Three-spin clusters in a Heisenberg magnet on a graph of seven sites and ten bonds

Site i has spin sᵢ and spin vector Sᵢ (ħ = 1). Enclose the lowest eigenvalue E₀ of
  (a) H = 3S₁·S₂ + 2S₁·S₃ + S₁·S₄ + 3S₂·S₃ + S₂·S₅ + S₃·S₄ + S₄·S₅ + 3S₄·S₆ + S₅·S₆ + 2S₅·S₇, with all spins 1/2
  (b) H = S₁·S₂ + S₁·S₃ + 2S₁·S₄ + 5S₂·S₃ + 5S₂·S₅ + 5S₃·S₄ + S₄·S₅ + S₄·S₆ + 2S₅·S₆ + 2S₅·S₇, with all spins 1/2
  (c) H = S₁·S₂ + S₁·S₃ + S₁·S₄ + S₂·S₃ + S₂·S₅ + S₃·S₄ + S₄·S₅ + S₄·S₆ + S₅·S₆ + S₅·S₇, with all spins 1/2

Bounds are rounded outwards (lower ones down, upper ones up). Percentages come from the rounded numbers as printed.

(a) Giving each term its own lowest eigenvalue, E₀ ≥ −27/2. On the doublets of three spins ½, the swaps 2Sᵢ·Sⱼ + ½ act as reflections in mirrors 60° apart. So a cluster with couplings u, v, w has the levels −(u + v + w)/4 ± R/2, with R² = u² + v² + w² − uv − uw − vw, and a quartet at (u + v + w)/4. Split H into these parts:
  3S₁·S₂ + 2S₁·S₃ + 3S₂·S₃ has R² = 9 + 4 + 9 − 6 − 9 − 6 = 1, minimum −5/2
  S₁·S₄ + S₄·S₆ has R² = 1 + 1 − 1 = 1, minimum −1
  S₂·S₅ + 2S₅·S₇ has R² = 1 + 4 − 2 = 3, minimum −3/4 − √3/2
  S₃·S₄ + S₄·S₆ has R² = 1, minimum −1
  S₄·S₅ + S₄·S₆ + S₅·S₆ has R² = 1 + 1 + 1 − 1 − 1 − 1 = 0, minimum −3/4
The shared terms add up: 1 + 1 + 1 = 3 for S₄·S₆. So E₀ ≥ −6 − √3/2 ≥ −6.8661.

For an upper bound, take −2a + 3b + c, where a = (1,2)(4,6)(5,7), b = (2,3)(4,6)(5,7), c = (1,2)(3,4)(5,7) are products of singlets (↑↓ − ↓↑)/√2, with the free spin up. Between two of them, Sᵢ·Sⱼ is −3/4 or 3/4 times the overlap if their bonds link i to j in an odd or even number of steps, and otherwise 0. So
  ⟨a|H|a⟩ = (3/4)(−3 − 3 − 2) = −6
  ⟨a|b⟩ = −1/2, ⟨a|H|b⟩ = (−3/8)(−3 + 2 − 3 − 3 − 2) = 27/8
  ⟨a|c⟩ = −1/2, ⟨a|H|c⟩ = (−3/8)(−3 − 1 − 3 − 2) = 27/8
  ⟨b|H|b⟩ = (3/4)(−3 − 3 − 2) = −6
  ⟨b|c⟩ = 1/4, ⟨b|H|c⟩ = (3/16)(−3 + 2 − 1 − 3 − 1 − 3 − 2) = −33/16
  ⟨c|H|c⟩ = (3/4)(−3 − 1 − 2) = −9/2
and ⟨H⟩ = [4·(−6) − 12·(27/8) − 4·(27/8) + 9·(−6) + 6·(−33/16) − 9/2]/[4 − 12·(−1/2) − 4·(−1/2) + 9 + 6·(1/4) + 1] = −1191/188 ≤ −6.3351.

Hence −6.8661 ≤ E₀ ≤ −6.3351, a gap of 8.4% of the trial energy's depth below the spectrum's mean (at 0). Numerically (uncertified) E₀ ≈ −6.4465, so the lower bound has 79% of the slack.

(b) Term by term, E₀ ≥ −75/4. Split H into these parts:
  (1/2)S₁·S₂ + (1/2)S₁·S₄ has R² = 1/4 + 1/4 − 1/4 = 1/4, minimum −1/2
  (1/2)S₁·S₂ + (1/2)S₂·S₅ has R² = 1/4, minimum −1/2
  S₁·S₃ + (3/2)S₁·S₄ + (3/2)S₃·S₄ has R² = 1 + 9/4 + 9/4 − 3/2 − 3/2 − 9/4 = 1/4, minimum −5/4
  (7/2)S₂·S₃ + (7/2)S₃·S₄ has R² = 49/4 + 49/4 − 49/4 = 49/4, minimum −7/2
  (3/2)S₂·S₃ + (3/2)S₂·S₅ has R² = 9/4 + 9/4 − 9/4 = 9/4, minimum −3/2
  S₂·S₅ + S₅·S₆ has R² = 1, minimum −1
  2S₂·S₅ + 2S₅·S₇ has R² = 4 + 4 − 4 = 4, minimum −2
  S₄·S₅ + S₄·S₆ + S₅·S₆ has R² = 0, minimum −3/4
Here 1/2 + 1/2 = 1 for S₁·S₂; 1/2 + 3/2 = 2 for S₁·S₄; 1/2 + 3/2 + 1 + 2 = 5 for S₂·S₅; 3/2 + 7/2 = 5 for S₃·S₄; 7/2 + 3/2 = 5 for S₂·S₃; 1 + 1 = 2 for S₅·S₆. So E₀ ≥ −11.

For an upper bound, take 5a + 4b + 2c, where a = (1,7)(2,5)(3,4), b = (1,4)(2,3)(5,7), c = (1,2)(3,7)(4,5). So
  ⟨a|H|a⟩ = (3/4)(−5 − 5) = −15/2
  ⟨a|b⟩ = 1/4, ⟨a|H|b⟩ = (3/16)(−1 + 1 − 2 − 5 − 5 − 5 − 1 − 2) = −15/4
  ⟨a|c⟩ = 1/4, ⟨a|H|c⟩ = (3/16)(−1 + 1 − 2 − 5 − 5 − 5 − 1 − 2) = −15/4
  ⟨b|H|b⟩ = (3/4)(−2 − 5 − 2) = −27/4
  ⟨b|c⟩ = 1/4, ⟨b|H|c⟩ = (3/16)(−1 + 1 − 2 − 5 − 5 − 5 − 1 − 2) = −15/4
  ⟨c|H|c⟩ = (3/4)(−1 − 1) = −3/2
and ⟨H⟩ = [25·(−15/2) + 40·(−15/4) + 20·(−15/4) + 16·(−27/4) + 16·(−15/4) + 4·(−3/2)]/[25 + 40·(1/4) + 20·(1/4) + 16 + 16·(1/4) + 4] = −1173/128 ≤ −9.1640.

Hence −11 ≤ E₀ ≤ −9.1640, a gap of 20% of the trial energy's depth below the spectrum's mean (at 0). Numerically E₀ ≈ −9.4333, so the lower bound has 85% of the slack.

(c) Term by term, E₀ ≥ −15/2. Split H into these parts:
  S₁·S₂ + S₂·S₃ has R² = 1, minimum −1
  S₁·S₃ + S₁·S₄ + S₃·S₄ has R² = 0, minimum −3/4
  S₂·S₅ + S₅·S₇ has R² = 1, minimum −1
  S₄·S₅ + S₄·S₆ + S₅·S₆ has R² = 0, minimum −3/4
So E₀ ≥ −7/2 = −3.5.

For an upper bound, take a + 2b + c + d, where a = (1,2)(4,6)(5,7), b = (1,4)(2,3)(5,7), c = (1,7)(2,5)(3,4), d = (1,2)(3,7)(4,5). So
  ⟨a|H|a⟩ = (3/4)(−1 − 1 − 1) = −9/4
  ⟨a|b⟩ = 1/4, ⟨a|H|b⟩ = (3/16)(−1 + 1 − 1 − 1 − 1 − 1 − 1) = −15/16
  ⟨a|c⟩ = 1/4, ⟨a|H|c⟩ = (3/16)(−1 − 1 − 1 − 1 − 1) = −15/16
  ⟨a|d⟩ = 1/4, ⟨a|H|d⟩ = (3/16)(−1 − 1 − 1 − 1 + 1 − 1) = −3/4
  ⟨b|H|b⟩ = (3/4)(−1 − 1 − 1) = −9/4
  ⟨b|c⟩ = 1/4, ⟨b|H|c⟩ = (3/16)(−1 + 1 − 1 − 1 − 1 − 1 − 1 − 1) = −9/8
  ⟨b|d⟩ = 1/4, ⟨b|H|d⟩ = (3/16)(−1 + 1 − 1 − 1 − 1 − 1 − 1 − 1) = −9/8
  ⟨c|H|c⟩ = (3/4)(−1 − 1) = −3/2
  ⟨c|d⟩ = 1/4, ⟨c|H|d⟩ = (3/16)(−1 + 1 − 1 − 1 − 1 − 1 − 1 − 1) = −9/8
  ⟨d|H|d⟩ = (3/4)(−1 − 1) = −3/2
and ⟨H⟩ = [−9/4 + 4·(−15/16) + 2·(−15/16) + 2·(−3/4) + 4·(−9/4) + 4·(−9/8) + 4·(−9/8) − 3/2 + 2·(−9/8) − 3/2]/[1 + 4·(1/4) + 2·(1/4) + 2·(1/4) + 4 + 4·(1/4) + 4·(1/4) + 1 + 2·(1/4) + 1] = −261/92 ≤ −2.8369.

Hence −3.5 ≤ E₀ ≤ −2.8369, a gap of 23% of the trial energy's depth below the spectrum's mean (at 0). Numerically E₀ ≈ −2.9548, so the lower bound has 82% of the slack.